The ground-state spin of Fe₈ as an 8-site fragment of the triangular lattice

All 8 sites are Fe³⁺ (s = 5/2). H = Σ J Sᵢ·Sⱼ over 11 bonds (model values, cm⁻¹):
J = 50 on 1–2, 1–3, 2–3, 3–4, 3–5, 4–6, 5–6, 6–7, 6–8, 7–8
J = 10 on 4–5
Without diagonalizing, which total spin from 0 to 20 has the least energy E(S)? M is the total Sᶻ.

Bounds, including those in the coupled state's steps, are rounded outwards (lower ones down, upper ones up) unless marked “about”. Differences and the percentage come from the printed bounds.

Lieb–Mattis fails on the loop 1–2–3–1, with its 3 antiferromagnetic bonds. A best collinear state turns 3, 6 down and frustrates 1–2, 4–5, 7–8, for an energy −3187.5 + 2×687.5 = −1812.5 and |M| = 10. Others tie with it at |M| = 0 and 5.

S(A) sums the spins on the sites A, and a ⊗ b → c gives the sizes of two spins and of their sum. In a coupled state Sᵢ acts as gᵢS(A) (projection theorem), with g = 1 at first. Joining A to B adds the energy K times the product S(A)·S(B), where K = Σ J gᵢgⱼ over the bonds between them:
  Align S(4,5) to 5: g = 1/2, inner bonds 10×6.25 = 62.5.
  S₁ with S₂, 5/2 ⊗ 5/2 → 2: product (6 − 8.75 − 8.75)/2 = −5.75, K = 50, energy −287.5; g scales by 1/2 and 1/2.
  S₇ with S₈, 5/2 ⊗ 5/2 → 2: product (6 − 8.75 − 8.75)/2 = −5.75, K = 50, energy −287.5; g scales by 1/2 and 1/2.
  S(1,2) with S(4,5), 2 ⊗ 5 → 7: product (56 − 6 − 30)/2 = 10, K = 0, energy 0; g scales by (6 + 10)/56 = 2/7 and 5/7.
  S(1,2,4,5) with S₃, 7 ⊗ 5/2 → 9/2: product (24.75 − 56 − 8.75)/2 = −20, K = 2×50×(1/7) + 2×50×(5/14) = 50, energy −1000; g scales by (56 − 20)/24.75 = 16/11 and −5/11.
  S(1…5) with S(7,8), 9/2 ⊗ 2 → 13/2: product (48.75 − 24.75 − 6)/2 = 9, K = 0, energy 0; g scales by (24.75 + 9)/48.75 = 9/13 and 4/13.
  S(1…5,7,8) with S₆, 13/2 ⊗ 5/2 → 4: product (20 − 48.75 − 8.75)/2 = −18.75, K = 2×50×(360/1001) + 2×50×(2/13) > 51.348, energy < −962.7.
So min E ≤ 62.5 − 2×287.5 − 1000 − 962.7 = −2475.2, with S = 4. A matrix-product state certifies E(4) ≤ −2496. Any sector with a lower bound above that is out.

Split H − 169M into solvable pieces, whose minima add up to a lower bound. M′ is a piece's own M:
  18 S₁·S₂ − 89M′ is least at 5/2 ⊗ 5/2 → 4: 18×1.25 − 89×4 = −333.5; likewise S₇·S₈
  −2 S₄·S₅ is least at 5/2 ⊗ 5/2 → 5: 2×(−6.25) = −12.5
  17 S₃·S(4,5) − 59M′ is least at 5/2 ⊗ 5 → 5/2: 17×(−15) − 59×(5/2) = −402.5; likewise S₆·S(4,5)
  18 S₃·S(1,2,4,5) is least at 5/2 ⊗ 10 → 15/2: 18×(−27.5) = −495; likewise S₆·S(4,5,7,8)
  16 S(1,2,3)² − 80M′ is least at spin 3/2: 16×3.75 − 80×(3/2) = −60; likewise S(6,7,8)²
  3 S(3,4,5)² − 21M′ is least at spin 5/2: 3×8.75 − 21×(5/2) = −26.25; likewise S(4,5,6)²
  9 S(3,6)·S(4,5) − 9M′ is least at 5 ⊗ 5 → 0: 9×(−30) − 9×0 = −270
Bonds in several pieces get their full J: 32 + 18 = 50 on 1–2, 1–3; 18 + 17 + 9 + 6 = 50 on 3–4; 2×6 − 2 = 10 on 4–5 (and bonds equivalent by symmetry). The pieces' fields total 89 + 80 = 169 on 1, 2, 7, 8; 80 + 59 + 21 + 9 = 169 on 3, 6; 2×59 + 2×21 + 9 = 169 on 4, 5. Subtract the squares' s(s+1) terms, 997.5. The sum is −2×333.5 − 12.5 − 2×402.5 − 2×495 − 2×60 − 2×26.25 − 270 − 997.5 = −3914.5, so at M = S, E(S) ≥ −3914.5 + 169S. That reaches −2496 at S ≈ 8.39, and excludes S ≥ 9.

A moment bound minimizes ⟨H⟩ requiring only ⟨O†O⟩ ≥ 0 for spin polynomials O of a given degree (at degree 3, scalars and vectors on connected sites), and that S² acts as S(S+1) in the moments used. Optimality adds two facts about a sector's lowest state: ⟨[H, Sᵢ·Sⱼ×Sₖ]⟩ = 0, and ⟨[O, [H, O]]⟩ ≥ 0 for O = Σ c Sᵢ·Sⱼ. Certified bounds on E(S) (costs are for S = 4), with a dash where one wasn't run:
S | multiplets | degree 1 (8 moments, <0.1 s) ≥ | degree 2 (77, <0.1 s) ≥ | + optimality (77, 0.2 s) ≥ | + degree 3 (223, 0.3 s) ≥ | trial ≤
0 | 2666 | −2537.6 | −2312.6 | – | – | –
1 | 7700 | −2721.7 | −2391.7 | – | – | –
2 | 11,900 | −2824.8 | −2450.6 | – | – | –
3 | 14,875 | −2899.9 | −2486.2 | −2485.8 | −2484.5 | −2471.3
4 | 16,429 | −2949.0 | −2497.9 | −2497.5 | −2496.2 | −2496.0
5 | 16,576 | −2972.6 | −2485.2 | −2484.9 | −2483.5 | −2470.5
6 | 15,520 | −2971.1 | −2447.9 | – | – | –
7 | 13,600 | −2944.4 | −2385.7 | – | – | –
8 | 11,200 | −2892.5 | −2298.7 | – | – | –
The spins not listed are already excluded.

Degree 1 removes none; degree 2 removes S = 0 to 3 and 5 to 8. E(4) is enclosed to 0.2 cm⁻¹ (0.0080% of 2496). So the ground state has S = 4, and not the collinear 0, 5 or 10. The lowest level of another spin lies between −2484.5 + 2496 = 11.5 and −2471.3 + 2496.2 = 24.9 cm⁻¹ higher. In H − hM, no higher spin crosses before h = −2483.5 + 2496 = 12.5 cm⁻¹, about 13 T at g = 2 (0.9337 cm⁻¹ per tesla).

Uncertified mean ⟨Sᶻᵢ⟩ at M = S = 4 in the last relaxation (trial state in brackets): 0.91 (0.91) on {1,2,7,8}, −1.95 (−1.95) on {3,6}, 2.13 (2.13) on {4,5}.